Quantum bond vibrations in a C₁₀H₈²⁺ skeleton with one four-membered ring and one five-membered ring

In a Su–Schrieffer–Heeger model without Coulomb terms, 8 π electrons in all, each of spin ½, move on 10 carbon atoms, bonded along 1–2–3–4–5–6–2, 4–8–7–5, 7–9–10. The one-electron matrix h has −t on each of the 11 bonds, and each t is the coordinate of its own untruncated oscillator, with the potential (t − 1)²/κ and the quantum ω. In units of an unstrained bond's hopping, κ = 0.6 and ω = 0.2. Enclose the ground energy E, counted from the free oscillators' zero-point energy.

Bounds are rounded outwards (lower ones down, upper ones up), and both terms of a bond's energy are rounded so as to lower it. The tables' gaps come from the printed numbers.

At t = 1, det(x + h) = x¹⁰ − 11x⁸ + 37x⁶ − 2x⁵ − 43x⁴ + 4x³ + 14x² − 1. The occupied Hückel levels are −2.480, −1.691, −1.127, −0.754, which before rounding give −12.103. A Lewis structure that doubles 1–2, 3–4, 5–6, 7–8, at t = 1.6, gives E ≤ −4·2.6 = −10.4.

At any geometry the electrons' energy is at least −tr|X| − 2μ, with X = h − μ, and tr|X| ≤ tr(A + XA⁻¹X)/2 for every matrix A > 0. That is quadratic in the t's, so H lies above a set of softened harmonic oscillators. For μ = 0 and a diagonal A, each atom adds −A/2. A bond gains −ct², with c the mean of 1/A on its two atoms, and its ground energy is −c/(1 − κc) + (ω/2)(√(1 − κc) − 1).
A = 2.1, as in McClelland's bound, gives E ≥ −10·1.05 − 11(0.6667 + 0.0155) = −18.0042. Better, take A = 1.5 on the two atoms with one bond, 2 on the four atoms with two bonds and 2.4 on the four atoms with three bonds:
one bond of type 1–2: c = 7/12, 1 − κc = 13/20, energy −0.8975 − 0.0194
one bond of type 1–3: c = 13/24, 1 − κc = 27/40, energy −0.8025 − 0.0179
seven bonds of type 2–3: c = 11/24, 1 − κc = 29/40, energy −0.6322 − 0.0149
two bonds of type 3–3: c = 5/12, 1 − κc = 3/4, energy −0.5556 − 0.0134
So E ≥ −(2·1.5 + 4·2 + 4·2.4)/2 − 1·0.9169 − 1·0.8204 − 7·0.6471 − 2·0.569 = −17.705.

From above, relaxing the bonds to t = 1 + κp, with p the bond order, moves the levels to −3.23, −2.25, −1.59, −1.17, at an elastic cost of 2.194. From the unrounded levels, that determinant gives E ≤ −14.271, and mixing in states with one phonon and one electron–hole pair gives E ≤ −14.345 (50 ms). The unrounded levels' HOMO–LUMO gap goes from 0.461 to 0.818. The tables give upper minus lower bound relative to the upper bound's gain over Hückel, here 2.242. The choice A = |X|, with μ at the Fermi level, makes the inequality exact at one geometry. At the relaxed one its diagonal is 1.29, 2.21, 1.69, 2.05, 1.99, 1.72, 2.02, 1.67, 1.91, 1.44. The first two rows are worked above, and each later bound is a separate certificate with a full matrix A.
A | E ≥ | gap
a number | −18.0042 | 163%
by number of bonds | −17.705 | 150%
|X| with every t ≈ 1.33 | no bound: the oscillators are unstable | undefined
|X| at the relaxed geometry | −14.645 | 13%
optimized (20 ms) | −14.619 | 12%

At the relaxed geometry the comparison potential touches the true one and is convex, so for classical nuclei that geometry is the global minimum (to 10⁻⁶ in energy). The optimized A leaves frequencies of 0.56, 0.61, 0.63, 0.64, 0.65, 0.69, 0.72, 0.74, 0.80, 0.83, 0.86 times ω. Against the determinant it loses 0.348, 6.0% of that in the potential's minimum and 94.0% in zero-point energy, while the phonon admixture gains 0.074. Uncertified:
bonds | Hückel p | relaxed t | mean t in the lower bound
1–2 | 0.61 | 1.38 | 1.38
2–3 | 0.54 | 1.32 | 1.31
2–6 | 0.49 | 1.28 | 1.28
3–4 | 0.61 | 1.36 | 1.35
4–5 | 0.24 | 1.10 | 1.13
4–8 | 0.65 | 1.42 | 1.38
5–6 | 0.71 | 1.44 | 1.41
5–7 | 0.51 | 1.32 | 1.30
7–8 | 0.36 | 1.20 | 1.23
7–9 | 0.55 | 1.31 | 1.30
9–10 | 0.78 | 1.50 | 1.49

one change | range of relaxed t | E ≥, relaxed A | E ≥, optimized A | E ≤ | gap
ω = 0.03 | as above | −14.328 | −14.327 | −14.283 | 2.0%
ω = 0.3 | as above | −14.832 | −14.778 | −14.376 | 18%
ω = 0.5 | as above | −15.206 | −15.077 | −14.431 | 28%
ω = 1 | as above | −16.141 | −15.748 | −14.536 | 50%
κ = 0.1 | 1.02 to 1.08 | −12.536 | −12.534 | −12.476 | 16%
κ = 0.2 | 1.04 to 1.16 | −12.964 | −12.958 | −12.850 | 14%
κ = 0.3 | 1.06 to 1.24 | −13.388 | −13.377 | −13.223 | 14%
κ = 1.2 | 1.13 to 2.03 | unstable | −17.076 | −16.601 | 11%
κ = 1.5 | 1.12 to 2.31 | unstable | −18.310 | −17.736 | 10%